Zero-energy scattering off a soft barrier

(a) In three dimensions H = −∇² + V (ħ²/2m = 1), with V = 40 − 20r² for r < 1 and V = 0 beyond. The regular zero-energy solution with ℓ = 1 has the radial part r(1 − a/r³) outside. Enclose a.
(b) The regular zero-energy solution with ℓ = 2 has the radial part r²(1 − a/r⁵) outside. The rest is as in (a).

Bounds are rounded outwards (lower ones down, upper ones up). Gaps and percentages come from the rounded numbers as printed.

(a) Write that part as rf. Then f + Kf = 1, where K takes each rⁿ in Vf to ((n + 5)/3 − rⁿ⁺²)/((n + 2)(n + 5)). K is positive for the product (f, g) = (1/3)∫Vfg r⁴dr, and a = (1, (1 + K)⁻¹1). The Born terms are mₖ = (1, Kᵏ1).

m₀ = (1, 1) = 8/3 − 20/21 = 12/7. As K ≥ 0, a ≤ 12/7 < 1.715.

K1 = 5 − 4r² + 5r⁴/7, so m₁ = (1, K1) = 40/3 − 260/21 + 760/189 − 100/231 = 9440/2079. Schwinger's a ≥ 2(1, g) − (g, (1 + K)g) with constant g gives a ≥ m₀²/(m₀ + m₁) = (12/7)²/(13004/2079) = 10692/22757 > 0.469.

m₂ = (K1, K1) = 200/3 − 100 + 12080/189 − 440/21 + 2200/637 − 100/441 = 221120/17199. The same step on m₀ − a = (1, K(1 + K)⁻¹1) gives a ≤ m₀ − m₁²/(m₁ + m₂) = 12/7 − (9440/2079)²/(1097120/63063) < 0.530.

So 0.469 ≤ a ≤ 0.530, a gap of 12% of a itself. Numerically (uncertified) a ≈ 0.5073. On the same scale the lower bound misses it by 7.5%, and the upper bounds 1.715 and 0.530 by 238% and 4.5%. The partial sums of the Born series Σ(−1)ᵏmₖ are 1.71, −2.83 and 10.0, and it diverges, since its terms have begun to grow.

(b) Write that part as r²f. Then f + Kf = 1, where K takes each rⁿ in Vf to ((n + 7)/5 − rⁿ⁺²)/((n + 2)(n + 7)). K is positive for the product (f, g) = (1/5)∫Vfg r⁶dr, and a = (1, (1 + K)⁻¹1).

m₀ = (1, 1) = 8/7 − 4/9 = 44/63. As K ≥ 0, a ≤ 44/63 < 0.6985.

K1 = 3 − 20r²/7 + 5r⁴/9, so m₁ = (1, K1) = 24/7 − 244/63 + 1000/693 − 20/117 = 7456/9009. Schwinger's a ≥ 2(1, g) − (g, (1 + K)g) with constant g gives a ≥ m₀²/(m₀ + m₁) = (44/63)²/(1964/1287) > 0.3196.

m₂ = (K1, K1) = 72/7 − 404/21 + 23600/1617 − 31480/5733 + 1720/1701 − 100/1377 = 31553344/28945917. The same step on m₀ − a = (1, K(1 + K)⁻¹1) gives a ≤ m₀ − m₁²/(m₁ + m₂) = 44/63 − (7456/9009)²/(55509472/28945917) < 0.3413.

So 0.3196 ≤ a ≤ 0.3413, a gap of 6.5% of a itself. Numerically (uncertified) a ≈ 0.33547. On the same scale the lower bound misses it by 4.7%, and the upper bounds 0.6985 and 0.3413 by 108% and 1.7%. The partial sums of the Born series Σ(−1)ᵏmₖ are 0.698, −0.129 and 0.961, and it diverges, since its terms have begun to grow.